Bounds on the magnetization of the Hubbard model on the dimerized chain at n = 7/8

Spin-½ electrons move on an infinite one-dimensional lattice with sites A and B in each cell. Each cell's bonds, with the far end's cell offset in brackets, are of two types:
  α (strong): A–B, with t = 1
  β (weak): B–A(1), with t = 0.5
Each site has two bonds.

  H = −Σ_bonds t T_ij + Σ_sites U d_i,

with T_ij = Σ_σ (c†_iσ c_jσ + h.c.), n_i = n_i↑ + n_i↓ and d_i = n_i↑ n_i↓. Here U = 8. There are n = 7/8 electrons per site, or 7/4 per cell. Let m be twice the total Sᶻ per site, and e(m) the lowest energy per site at that m. How large can m be in a ground state, with and without a field term −b m?

Bounds are rounded outwards (lower ones down, upper ones up), and the lines' intercepts down; a tiny safety margin can shift even round values. Percentages come from the printed numbers, and the percentage of saturation is rounded up.

Lower bounds come from Anderson's argument. In a symmetry-averaged state equivalent terms have equal means, so one cell of H − μ Σ n_i − 2bSᶻ has the same mean as any cluster operator h with the same total coefficient for each type of term. That mean is at least the lowest level of h over all particle numbers. All sites are equivalent. The coefficients are optimized on the sites A0 B0 A1 B1, and then on A0 B0 A1 B1 A2 B2 A3, there with T_ij and S_i·S_j allowed on further pairs (S_i the spin at i), in 7 s a point. Sites are named by position, so B1 is site B of cell 1. Upper bounds are from matrix-product states of bond dimension up to 56. The gap between the two is given relative to the energy 0.3780 that the lowest trial state gains over uncorrelated sites, filled at random so as to minimize just the on-site terms. These have energy 0.

At m = 1/8, with sites numbered from 1 as listed, the coefficients on four sites, at μ = 1.05 and b = 0.05, round to
  h = −(T_12 + T_34)/2 − 0.5 T_23 + 6.16(d_1 + d_4)/2 + 9.84(d_2 + d_3)/2 − 0.68(n_1 + n_4)/2 − 1.42(n_2 + n_3)/2 − 0.04(Sᶻ_1 + Sᶻ_4)/2 − 0.16(Sᶻ_2 + Sᶻ_3)/2.
With 0, 1, 2, … electrons the lowest levels are about 0.00, −1.47, −2.35, −2.655, −2.653, 0.03, 2.86, 6.93, 11.80. The proved minimum gives e ≥ [−2.6548 + 1.05 × 1.75 + 0.05 × 0.25]/2 = −0.4024. A separate certificate, not shown, has less rounded coefficients, and its own minimum over all particle numbers gives −0.4021.

At m = 3/4, the coefficients on four sites, at μ = 1.16 and b = 0.34, round to
  h = −(T_12 + T_34)/2 − 0.5 T_23 + 5.94(d_1 + d_4)/2 + 10.06(d_2 + d_3)/2 − 0.74(n_1 + n_4)/2 − 1.58(n_2 + n_3)/2 − 0.49(Sᶻ_1 + Sᶻ_4)/2 − 0.87(Sᶻ_2 + Sᶻ_3)/2.
The levels are about 0.00, −1.71, −2.71, −3.000, −3.000, −0.46, 2.16, 6.30, 11.36. The proved minimum gives e ≥ [−3.0001 + 1.16 × 1.75 + 0.34 × 1.5]/2 ≥ −0.2301. A separate certificate with less rounded coefficients gives −0.2298.

The table's other lower bounds, including all those on 7 sites, come from separate certificates that are not shown. Unless stated otherwise, what follows uses the better lower bound in each row. Full polarization is m = 7/8. Each certificate holds at every m, as a line of slope b below e(m).
m | lower bound, 4 sites | lower bound, 7 sites | upper bound | gap | the better bound's line
0 | −0.4038 | −0.3875 | −0.3780 | 2.5% | −0.3875
1/8 | −0.4021 | −0.3857 | −0.3765 | 2.4% | −0.3977 + 0.096m
3/8 | −0.3459 | −0.3328 | −0.3211 | 3.1% | −0.4262 + 0.249m
1/2 | −0.3092 | −0.3001 | −0.2896 | 2.8% | −0.4371 + 0.274m
5/8 | −0.2721 | −0.2641 | −0.2555 | 2.3% | −0.4541 + 0.304m
3/4 | −0.2298 | −0.2261 | −0.2198 | 1.7% | −0.4549 + 0.305m
7/8 | −0.1876 | −0.1876 | −0.1832 | 1.2% | –
At full polarization any large enough b will do, so no line is listed.

Without a field, no line may lie above a trial energy at the ground state's m. Here the state with m = 0 reaches −0.3780, so m ≤ (−0.3780 + 0.4262)/0.249 ≤ 0.20. That is 23% of saturation at most. By convexity and spin reversal e(0) is the minimum, so full polarization costs at least −0.1876 + 0.3780 = 0.1904 and at most −0.1832 + 0.3875 = 0.2043 per site. To beat the state with m = 1/2, saturation needs b ≥ (−0.1876 + 0.2896)/0.375 ≥ 0.272.

In a field, m minimizes e − bm. A line a + sm and a trial value Φ of e − bm then require a + (s − b)m ≤ Φ.
  At b = 0.06 the state with m = 1/8 reaches −0.3840, so m ≤ (−0.3840 + 0.4262)/(0.249 − 0.06) ≤ 0.23.
  At b = 0.12 the state with m = 1/8 reaches −0.3915, so m ≥ (−0.3915 + 0.3875)/(0 − 0.12) ≥ 0.03 and m ≤ (−0.3915 + 0.4262)/(0.249 − 0.12) ≤ 0.27.
  At b = 0.18 the state with m = 1/8 reaches −0.3990, so m ≥ (−0.3990 + 0.3875)/(0 − 0.18) ≥ 0.06 and m ≤ (−0.3990 + 0.4262)/(0.249 − 0.18) ≤ 0.40.
  At b = 0.24 the state with m = 3/8 reaches −0.4111, so m ≥ (−0.4111 + 0.3875)/(0 − 0.24) ≥ 0.09 and m ≤ (−0.4111 + 0.4541)/(0.304 − 0.24) ≤ 0.68.

Convexity also brackets the field that holds a given m between chords (lower limits under 0.01 are left out):
  m = 1/8: b ≤ (−0.2896 + 0.3857)/0.375 ≤ 0.26
  m = 3/8: b ≥ (−0.3328 + 0.3765)/0.25 ≥ 0.17 and b ≤ (−0.1832 + 0.3328)/0.5 ≤ 0.30
  m = 1/2: b ≥ (−0.3001 + 0.3765)/0.375 ≥ 0.20 and b ≤ (−0.1832 + 0.3001)/0.375 ≤ 0.32
  m = 5/8: b ≥ (−0.2641 + 0.3211)/0.25 ≥ 0.22 and b ≤ (−0.1832 + 0.2641)/0.25 ≤ 0.33
  m = 3/4: b ≥ (−0.2261 + 0.2896)/0.25 ≥ 0.25 and b ≤ (−0.1832 + 0.2261)/0.125 ≤ 0.35